Boundary terms in a cluster bound for the spinless t–V model on the chain of corner-sharing tetrahedra at n = 2/3

Spinless fermions move on an infinite one-dimensional lattice with sites A, B and C in each cell. Each cell's bonds, with the far end's cell offset in brackets, are of three types:
  α: A–B, A–C, B–A(1), C–A(1)
  β: B–C
  γ: A–A(1)
Coordination numbers are 6 for A, and 3 for B and C.

  H = Σ_bonds [−t T_ij + V n_i n_j],

with T_ij = c†_i c_j + h.c. and n_i = c†_i c_i. Here t = 1 and V = 2. There are n = 2/3 fermions per site, or 2 per cell, and e is the ground-state energy per site.

Take the cluster A0 B0 C0 A1 B1 C1 A2 B2 C2, with sites numbered 1 to 9 in that order. Sites are named by position, so B1 is site B of cell 1. Which equalities between the means of equivalent operators raise its lower bound on e most, starting from equal weights?

Bounds are rounded outwards (lower ones down, upper ones up). Gaps and percentages come from the printed numbers.

Averaging a ground state over the lattice's symmetries keeps its energy and gives equivalent terms equal means. The equivalent sites are B ~ C. So if a cluster operator h has the same total coefficient, for each type of term, as one cell of H − μ Σ n_i, then 3e − 2μ = ⟨h⟩, which is at least the lowest level λ of h over all sectors of particle number. Each bound has its own best μ, and a cluster's means refer to a mixture of the lowest states of h with the right density. The cluster has the bonds α 12 13 24 34 45 46 57 67 78 79, β 23 56 89, γ 14 47. Equal weights give
  h = −0.4(T_12 + T_13 + T_24 + T_34 + T_45 + T_46 + T_57 + T_67 + T_78 + T_79) − (1/3)(T_23 + T_56 + T_89) − 0.5(T_14 + T_47) + 0.8(n_1 n_2 + n_1 n_3 + n_2 n_4 + n_3 n_4 + n_4 n_5 + n_4 n_6 + n_5 n_7 + n_6 n_7 + n_7 n_8 + n_7 n_9) + (2/3)(n_2 n_3 + n_5 n_6 + n_8 n_9) + (n_1 n_4 + n_4 n_7) − μ[(1/3)(n_1 + n_2 + n_3 + n_4 + n_5 + n_6 + n_7 + n_8 + n_9)],
and e ≥ 0.326279 at μ ≈ 3.41. The largest sector has 126 states. Some of the means that should agree are (uncertified)
  T_12 0.619, T_24 0.268, T_45 0.304, T_57 0.320, T_78 0.295;
  n_1 n_2 0.150, n_2 n_4 0.080, n_4 n_5 0.089, n_5 n_7 0.080, n_7 n_8 0.087;
  T_23 −0.362, T_56 −0.119, T_89 −0.050;
  n_2 n_3 0.638, n_5 n_6 0.881, n_8 n_9 0.950;
  T_14 0.269, T_47 0.133;
  n_1 0.300, n_4 0.119, n_7 0.112;
  n_2 0.819, n_5 0.940, n_8 0.975.

Upper bounds come from trial states. Uncorrelated sites, filled at random, have energy 16/9. A Hartree–Fock state with about equal densities on equivalent sites gives e ≤ 0.410659. A matrix-product state of bond dimension 16 gives e ≤ 0.410377. A gap is the distance from a lower bound to 0.410377, relative to the energy 16/9 − 0.410377 ≈ 1.367401 gained over the uncorrelated sites.

If operators F and G are equivalent in the lattice, a multiple of F − G may be added to h, and the best one forces ⟨F⟩ = ⟨G⟩. Below, operators are averaged over the permutations generated by (2 3)(5 6)(8 9). For the five types of operator whose means disagree most, among simple ones on up to three orbitals, imposing just the most violated relation gives
  T_12 − T_24, with mean 0.351: e ≥ 0.353942;
  n_2 T_13 − n_2 T_34, with mean 0.351: e ≥ 0.362338;
  n_5 T_12 − n_2 T_57, with mean 0.319: e ≥ 0.356581;
  n_5 T_13 − n_2 T_67, with mean 0.319: e ≥ 0.356581;
  n_8 n_9 − n_2 n_3, with mean 0.312: e ≥ 0.375943.
Each step below makes such trials and keeps the best, reoptimizing all coefficients. An arrow is a translation, and ~ another symmetry.
step | F | G | their sites | ⟨F⟩, ⟨G⟩ before | both after | lower bound | its rise as a share of the starting gap
1 | n_8 n_9 | n_2 n_3 | B2 C2 → B0 C0 | 0.950, 0.638 | 0.838 | 0.375943 | 59%
2 | n_2 T_13 | n_2 T_34 | B0 A0 C0 ~ B0 C0 A1 | 0.438, 0.231 | 0.330 | 0.389620 | 16%
3 | T_89 | T_23 | B2 C2 → B0 C0 | −0.028, −0.139 | −0.115 | 0.392103 | 3.0%
4 | n_2 T_78 | n_8 T_24 | B0 A2 B2 ~ B2 B0 A1 | 0.408, 0.295 | 0.299 | 0.405555 | 16%
5 | T_48 | T_27 | A1 B2 ~ B0 A2 | 0.075, −0.028 | 0.008 | 0.406378 | 1.0%
6 | T_57 | T_45 | B1 A2 ~ A1 B1 | 0.330, 0.299 | 0.314 | 0.406688 | 0.4%
7 | n_2 T_58 | n_8 T_25 | B0 B1 B2 ~ B2 B0 B1 | −0.051, −0.069 | −0.061 | 0.407563 | 1.0%
8 | n_5 T_48 | n_2 T_15 | B1 A1 B2 → B0 A0 B1 | 0.019, 0.001 | 0.014 | 0.407722 | 0.2%
9 | T_78 | T_12 | A2 B2 → A0 B0 | 0.320, 0.308 | 0.307 | 0.408719 | 1.2%
10 | n_2 T_14 | n_5 T_47 | B0 A0 A1 → B1 A1 A2 | 0.085, 0.076 | 0.079 | 0.408836 | 0.1%
11 | n_5 T_89 | n_2 T_56 | B1 B2 C2 → B0 B1 C1 | −0.108, −0.122 | −0.114 | 0.409101 | 0.3%
12 | n_4 n_5 n_6 | n_7 n_8 n_9 | A1 B1 C1 → A2 B2 C2 | 0.058, 0.054 | 0.056 | 0.409516 | 0.5%

At step 4 the largest mismatch, 0.144 between T_78 and T_57, would have gained 0.006780, against 0.013452 for the one kept. Steps 2, 4, 5, 7, 8, 10, 11 and 12 bring in operators that h did not contain. Rounded to three decimals, the final certificate, at μ = 5.316, adds to h
  0.703(n_8 n_9 − n_2 n_3) + 0.73(n_2 T_13 − n_2 T_34) + 0.428(T_89 − T_23) + 0.037(n_2 T_78 − n_8 T_24) + 0.067(T_48 − T_27) + 0.236(T_57 − T_45) + 0.391(n_2 T_58 − n_8 T_25) + 0.112(n_5 T_48 − n_2 T_15) + 0.54(T_78 − T_12) + 0.115(n_2 T_14 − n_5 T_47) + 0.34(n_5 T_89 − n_2 T_56) + 0.527(n_4 n_5 n_6 − n_7 n_8 n_9).
With 0, 1, 2, … fermions the lowest levels are about 0.00, −3.64, −6.20, −8.07, −8.96, −9.403, −9.403, −9.403, −8.39, −3.95. The proved minimum gives e ≥ [−9.403490 + 5.316 × 2]/3 ≥ 0.409503. A separate certificate, not shown, has less rounded coefficients, and its own minimum over all particle numbers gives 0.409516.

Optimizing the weights of H's terms imposes 18 relations and gives 0.409460. Whole families add to that:
family | more relations | lower bound | share of that gap closed
+ n_k T_ij | 69 | 0.410178 | 78%
+ T_ij | 4 | 0.410038 | 63%
+ n_k n_i n_j | 23 | 0.409823 | 40%
+ n_i n_j | 4 | 0.409580 | 13%
+ the families on up to two orbitals together | 8 | 0.410067 | 66%
+ the families on up to three orbitals together | 100 | 0.410179 | 78%
The single families' largest mismatches at the optimized weights are n_8 T_49 0.017 against n_5 T_16 −0.020; T_48 0.017 against T_15 −0.020; n_4 n_8 n_9 0.107 against n_1 n_5 n_6 0.105; n_4 n_8 0.113 against n_1 n_5 0.112.
The last row took 6 s from a warm start, and the twelve chosen relations reach 99.2% of its gain over their starting point.

Result: 0.410179 ≤ e ≤ 0.410377, a gap of 0.014%. The lower bound comes from adding the families on up to three orbitals together, by a separate certificate that is not shown.